A lower bound worked in full for AlO₂⁻, (4e, 4o)

The model geometry is linear, with these bond lengths in Å: each Al–O 1.63. H is the Coulomb Hamiltonian of 4 electrons in the 4 natural orbitals of a ¹Ag CASSCF/cc-pVTZ solution, with 13 inner orbitals (5 ag, 4 b₁u, 2 b₂u, 2 b₃u) kept full.

Orbitals (D2h labels; main atomic weights):
1 (b₂g), 2 (b₃g): nonbonding π; O 2p 97%
3 (b₂u), 4 (b₃u): π*(Al–O); Al 3p 66%, O 2p 21%, non-valence 13%

With E_pq = Σ_σ a†_pσ a_qσ, and leaving out the constant energy of the nuclei and inner orbitals, H = Σ h_pq E_pq + ½ Σ (pq|rs)(E_pq E_rs − δ_qr E_ps). The integrals below, rounded to whole millihartrees (mEh), define this finite model, whose lower bounds say nothing about the continuum. Those not related to them by permutation symmetry are zero.
h₁₁ = −1389, h₂₂ = −1389, h₃₃ = −692, h₄₄ = −692
(11|11) = 426, (22|22) = 426, (33|33) = 340, (44|44) = 340, (11|22) = 393, (11|33) = 340, (11|44) = 362, (22|33) = 362, (22|44) = 340, (33|44) = 316
(12|12) = 16, (13|13) = 8, (14|14) = 96, (23|23) = 96, (24|24) = 8, (34|34) = 12
(12|34) = 11, (13|24) = 8, (14|23) = 81

Enclose its lowest singlet energy E by a trial state and a certificate short enough to check.

Energy bounds are rounded outwards (lower ones down, upper ones up), and floors on eigenvalues and the certificate's constant are rounded down. Gaps come from the printed energies.

The determinant Φ with occupations |2200⟩ has E₀ = 2h₁₁ + 2h₂₂ + (11|11) + (22|22) + 4(11|22) − 2(12|12) = −3164. These orthogonal functions have its spin:
E₃₂E₄₁Φ, with squared norm 4 and coupling to Φ −2(13|24) + 4(14|23) = 308
E₃₂²Φ/2, with coupling to Φ (23|23) = 96, lies −2h₂₂ + 2h₃₃ − (22|22) + (33|33) − 4(11|22) + 4(11|33) + 2(12|12) − 2(13|13) = 1112 above it
E₄₁²Φ/2, with coupling to Φ (14|14) = 96
On Φ and these, H − E₀ has the lower triangle [0; 308, 5140; 96, 302, 1112; 96, 302, 0, 1112]. The coefficients 1, −0.05, −0.07, −0.07 give E ≤ −3164 − 29.7044/1.0198 ≤ −3193.12. Full CI, which is numerically exact, gives E ≤ −3193.859, so the correlation energy E₀ − E is 29.859 mEh.

On 4 electrons, H is a sum over pairs of K = (h + h′)/3 + v, where h and h′ act on the pair's two electrons and v is their repulsion. A singlet has on average 3 singlet and 3 triplet pairs. Each costs at least K's lowest eigenvalue for its spin (the D condition). The normalized pair 11 has 2×(−1389)/3 + 426 = −500.0, and 12 has (−1389 − 1389)/3 + 393 ± 16. Here are K's blocks, as rounded lower triangles, each with a floor on its eigenvalues that was proved by exact elimination.
Singlet 11, 22, 33, 44: [−500.0; 16.0, −500.0; 8.0, 96.0, −121.3; 96.0, 8.0, 12.0, −121.3] ≥ −535.3
Singlet 12, 34: [−517.0; 89.0, −133.3] ≥ −536.7
Singlet 13, 24: [−345.7; 92.0, −345.7] ≥ −437.7
Singlet 14, 23: [−235.7; 19.0, −235.7] ≥ −254.7
Triplet 12, 34: [−549.0; −73.0, −157.3] ≥ −562.2
Triplet 13, 24: [−361.7; −70.0, −361.7] ≥ −431.7
Triplet 14, 23: [−427.7; 3.0, −427.7] ≥ −430.7
So E ≥ −3×536.7 − 3×562.2 = −3296.7, a gap of 344% of the correlation energy.

Holes give the Q condition. The full shell has the Fock elements F₁₁ = −1389 + 426 + 2×393 − 16 + 2×340 − 8 + 2×362 − 96 = 1107, F₂₂ = −1389 + 426 + 2×393 − 16 + 2×362 − 96 + 2×340 − 8 = 1107, F₃₃ = −692 + 340 + 2×340 − 8 + 2×362 − 96 + 2×316 − 12 = 1568 and F₄₄ = −692 + 340 + 2×362 − 96 + 2×340 − 8 + 2×316 − 12 = 1568, and the energy tr(h + F) = 1188. Its 4 holes have −F for h and the same repulsion, and form 3 singlet and 3 triplet pairs.
Singlet 11, 22, 33, 44: [−312.0; 16.0, −312.0; 8.0, 96.0, −705.3; 96.0, 8.0, 12.0, −705.3] ≥ −736.3
Singlet 12, 34: [−329.0; 89.0, −717.3] ≥ −736.8
Singlet 13, 24: [−543.7; 92.0, −543.7] ≥ −635.7
Singlet 14, 23: [−433.7; 19.0, −433.7] ≥ −452.7
Triplet 12, 34: [−361.0; −73.0, −741.3] ≥ −754.9
Triplet 13, 24: [−559.7; −70.0, −559.7] ≥ −629.7
Triplet 14, 23: [−625.7; 3.0, −625.7] ≥ −628.7
So E ≥ 1188 − 3×736.8 − 3×754.9 = −3287.1, a gap of 312%.

Subtracting squares first does better. Let γ_pq = ⟨E_pq⟩ and Γ_pq,rs = Σ_στ ⟨a†_pσ a†_qτ a_sτ a_rσ⟩ = Γ_qp,sr = Γ_rs,pq in a real state, so that ⟨H⟩ = Σ h_pq γ_pq + ½ Σ (pr|qs) Γ_pq,rs. ‖B‖² is ⟨B†B⟩ summed over any spin components, P†_pq = a†_p↑a†_q↓ + a†_q↑a†_p↓ (one term if p = q), and σ_pq = a†_p σ a_q with Pauli's matrices.
s₁ = ‖E₁₄ + E₂₃ + 0.18E₃₂ + 0.18E₄₁‖² = 0.0324γ₁₁ + 0.0324γ₂₂ + γ₃₃ + γ₄₄ + 1.0324Γ₁₄,₄₁ + 1.0324Γ₂₃,₃₂ + 0.36Γ₁₁,₄₄ + 0.72Γ₁₂,₄₃ + 2.0648Γ₁₃,₄₂ + 0.36Γ₂₂,₃₃
s₂ = ‖P†₁₁ + P†₂₂ + 0.08P†₃₃ + 0.08P†₄₄‖² = 2.0128 − γ₁₁ − γ₂₂ − 0.0064γ₃₃ − 0.0064γ₄₄ + 0.5Γ₁₁,₁₁ + 0.5Γ₂₂,₂₂ + 0.0032Γ₃₃,₃₃ + 0.0032Γ₄₄,₄₄ + Γ₁₁,₂₂ + 0.08Γ₁₁,₃₃ + 0.08Γ₁₁,₄₄ + 0.08Γ₂₂,₃₃ + 0.08Γ₂₂,₄₄ + 0.0064Γ₃₃,₄₄
s₃ = ‖P†₁₁ − P†₂₂ + 0.06P†₄₄ − 0.06P†₃₃‖² = 2.0072 − γ₁₁ − γ₂₂ − 0.0036γ₃₃ − 0.0036γ₄₄ + 0.5Γ₁₁,₁₁ + 0.5Γ₂₂,₂₂ + 0.0018Γ₃₃,₃₃ + 0.0018Γ₄₄,₄₄ − Γ₁₁,₂₂ − 0.06Γ₁₁,₃₃ + 0.06Γ₁₁,₄₄ + 0.06Γ₂₂,₃₃ − 0.06Γ₂₂,₄₄ − 0.0036Γ₃₃,₄₄
s₄ = ‖E₁₃ + E₂₄ − 0.03E₃₁ − 0.03E₄₂‖² = 0.0009γ₁₁ + 0.0009γ₂₂ + γ₃₃ + γ₄₄ + 1.0009Γ₁₃,₃₁ + 1.0009Γ₂₄,₄₂ − 0.06Γ₁₁,₃₃ − 0.12Γ₁₂,₃₄ + 2.0018Γ₁₄,₃₂ − 0.06Γ₂₂,₄₄
s₅ = ‖E₂₁ − E₁₂ + 0.93E₃₄ − 0.93E₄₃‖² = γ₁₁ + γ₂₂ + 0.8649γ₃₃ + 0.8649γ₄₄ + 2Γ₁₂,₂₁ + 1.7298Γ₃₄,₄₃ − 2Γ₁₁,₂₂ + 3.72Γ₁₃,₂₄ − 3.72Γ₁₄,₂₃ − 1.7298Γ₃₃,₄₄
s₆ = ‖E₂₃ − E₁₄ + 0.03E₄₁ − 0.03E₃₂‖² = 0.0009γ₁₁ + 0.0009γ₂₂ + γ₃₃ + γ₄₄ + 1.0009Γ₁₄,₄₁ + 1.0009Γ₂₃,₃₂ − 0.06Γ₁₁,₄₄ + 0.12Γ₁₂,₄₃ − 2.0018Γ₁₃,₄₂ − 0.06Γ₂₂,₃₃
s₇ = ‖σ₁₄ + σ₂₃ − 0.09σ₃₂ − 0.09σ₄₁‖² = 0.0243γ₁₁ + 0.0243γ₂₂ + 3γ₃₃ + 3γ₄₄ − 2.0162Γ₁₄,₁₄ − 1.0081Γ₁₄,₄₁ − 2.0162Γ₂₃,₂₃ − 1.0081Γ₂₃,₃₂ + 0.54Γ₁₁,₄₄ + 0.72Γ₁₂,₃₄ + 0.36Γ₁₂,₄₃ − 4.0324Γ₁₃,₂₄ − 2.0162Γ₁₃,₄₂ + 0.54Γ₂₂,₃₃
s₈ = ‖E₁₂ + E₂₁ + 0.94E₃₄ + 0.94E₄₃‖² = γ₁₁ + γ₂₂ + 0.8836γ₃₃ + 0.8836γ₄₄ + 2Γ₁₂,₂₁ + 1.7672Γ₃₄,₄₃ + 2Γ₁₁,₂₂ + 3.76Γ₁₃,₂₄ + 3.76Γ₁₄,₂₃ + 1.7672Γ₃₃,₄₄

In ⟨H⟩ − 190.6s₁ − 86.6s₂ − 3s₃ − 72s₄ − 35s₅ − 73.4s₆ − 31.5s₇ − s₈, these coefficients change:
constant: −2.0128×86.6 − 2.0072×3 ≥ −180.34
γ₁₁: −1389 − 0.0324×190.6 + 86.6 + 3 − 0.0009×72 − 35 − 0.0009×73.4 − 0.0243×31.5 − 1 ≈ −1342.47
γ₂₂: −1389 − 0.0324×190.6 + 86.6 + 3 − 0.0009×72 − 35 − 0.0009×73.4 − 0.0243×31.5 − 1 ≈ −1342.47
γ₃₃: −692 − 190.6 + 0.0064×86.6 + 0.0036×3 − 72 − 0.8649×35 − 73.4 − 3×31.5 − 0.8836×1 ≈ −1153.09
γ₄₄: −692 − 190.6 + 0.0064×86.6 + 0.0036×3 − 72 − 0.8649×35 − 73.4 − 3×31.5 − 0.8836×1 ≈ −1153.09
Γ₁₁,₁₁: 213 − 0.5×86.6 − 0.5×3 = 168.2
Γ₁₂,₂₁: 16 − 2×35 − 2×1 = −56
Γ₁₃,₃₁: 8 − 1.0009×72 ≈ −64.06
Γ₁₄,₁₄: 362 + 2.0162×31.5 ≈ 425.51
Γ₁₄,₄₁: 96 − 1.0324×190.6 − 1.0009×73.4 + 1.0081×31.5 ≈ −142.49
Γ₂₂,₂₂: 213 − 0.5×86.6 − 0.5×3 = 168.2
Γ₂₃,₂₃: 362 + 2.0162×31.5 ≈ 425.51
Γ₂₃,₃₂: 96 − 1.0324×190.6 − 1.0009×73.4 + 1.0081×31.5 ≈ −142.49
Γ₂₄,₄₂: 8 − 1.0009×72 ≈ −64.06
Γ₃₃,₃₃: 170 − 0.0032×86.6 − 0.0018×3 ≈ 169.72
Γ₃₄,₄₃: 12 − 1.7298×35 − 1.7672×1 ≈ −50.31
Γ₄₄,₄₄: 170 − 0.0032×86.6 − 0.0018×3 ≈ 169.72
Γ₁₁,₂₂: 16 − 86.6 + 3 + 2×35 − 2×1 = 0.4
Γ₁₁,₃₃: 8 − 0.08×86.6 + 0.06×3 + 0.06×72 ≈ 5.57
Γ₁₁,₄₄: 96 − 0.36×190.6 − 0.08×86.6 − 0.06×3 + 0.06×73.4 − 0.54×31.5 = 7.67
Γ₁₂,₃₄: 16 + 0.12×72 − 0.72×31.5 = 1.96
Γ₁₂,₄₃: 162 − 0.72×190.6 − 0.12×73.4 − 0.36×31.5 = 4.62
Γ₁₃,₂₄: 22 − 3.72×35 + 4.0324×31.5 − 3.76×1 ≈ 15.06
Γ₁₃,₄₂: 162 − 2.0648×190.6 + 2.0018×73.4 + 2.0162×31.5 ≈ −21.11
Γ₁₄,₂₃: 22 + 3.72×35 − 3.76×1 = 148.44
Γ₁₄,₃₂: 16 − 2.0018×72 ≈ −128.13
Γ₂₂,₃₃: 96 − 0.36×190.6 − 0.08×86.6 − 0.06×3 + 0.06×73.4 − 0.54×31.5 = 7.67
Γ₂₂,₄₄: 8 − 0.08×86.6 + 0.06×3 + 0.06×72 ≈ 5.57
Γ₃₃,₄₄: 12 − 0.0064×86.6 + 0.0036×3 + 1.7298×35 − 1.7672×1 ≈ 70.23
Sharing each, unrounded, among its equal moments gives new integrals, and a new K.
Singlet 11, 22, 33, 44: [−558.58; 0.40, −558.58; 5.57, 7.67, −429.29; 7.67, 5.57, 70.23, −429.29] ≥ −559.06
Singlet 12, 34: [−557.98; 3.29, −503.04] ≥ −558.18
Singlet 13, 24: [−555.92; −3.02, −555.92] ≥ −558.95
Singlet 14, 23: [−548.83; 10.16, −548.83] ≥ −558.99
Triplet 12, 34: [−445.98; −1.33, −402.42] ≥ −446.03
Triplet 13, 24: [−427.79; 18.08, −427.79] ≥ −445.88
Triplet 14, 23: [−263.86; 138.28, −263.86] ≥ −402.15
So E ≥ −180.34 − 3×559.06 − 3×446.03 = −3195.61, a gap of 5.9%, and with the short trial state −3195.61 ≤ E ≤ −3193.12.

What each square buys, with the weights optimized afresh each time:
square | E ≥ with those up to it | E ≥ with all but it
s₁ | −3227.8 | −3269.2
s₂ | −3197.8 | −3225.4
s₃ | −3196.7 | −3195.8
s₄ | −3196.6 | −3196.2
s₅ | −3196.5 | −3196.1
s₆ | −3196.4 | −3196.5
s₇ | −3194.7 | −3196.2
s₈ | −3194.7 | −3194.7

A semidefinite program over all squares of aa, a†a† and a†a (DQG) certifies −3194.249 (a gap of 1.3%, in 0.04 s). Adding T1 and T2′, the sums of two squares of cubic operators whose three-electron terms cancel, gives −3193.945 (a gap of 0.29%, in 0.09 s).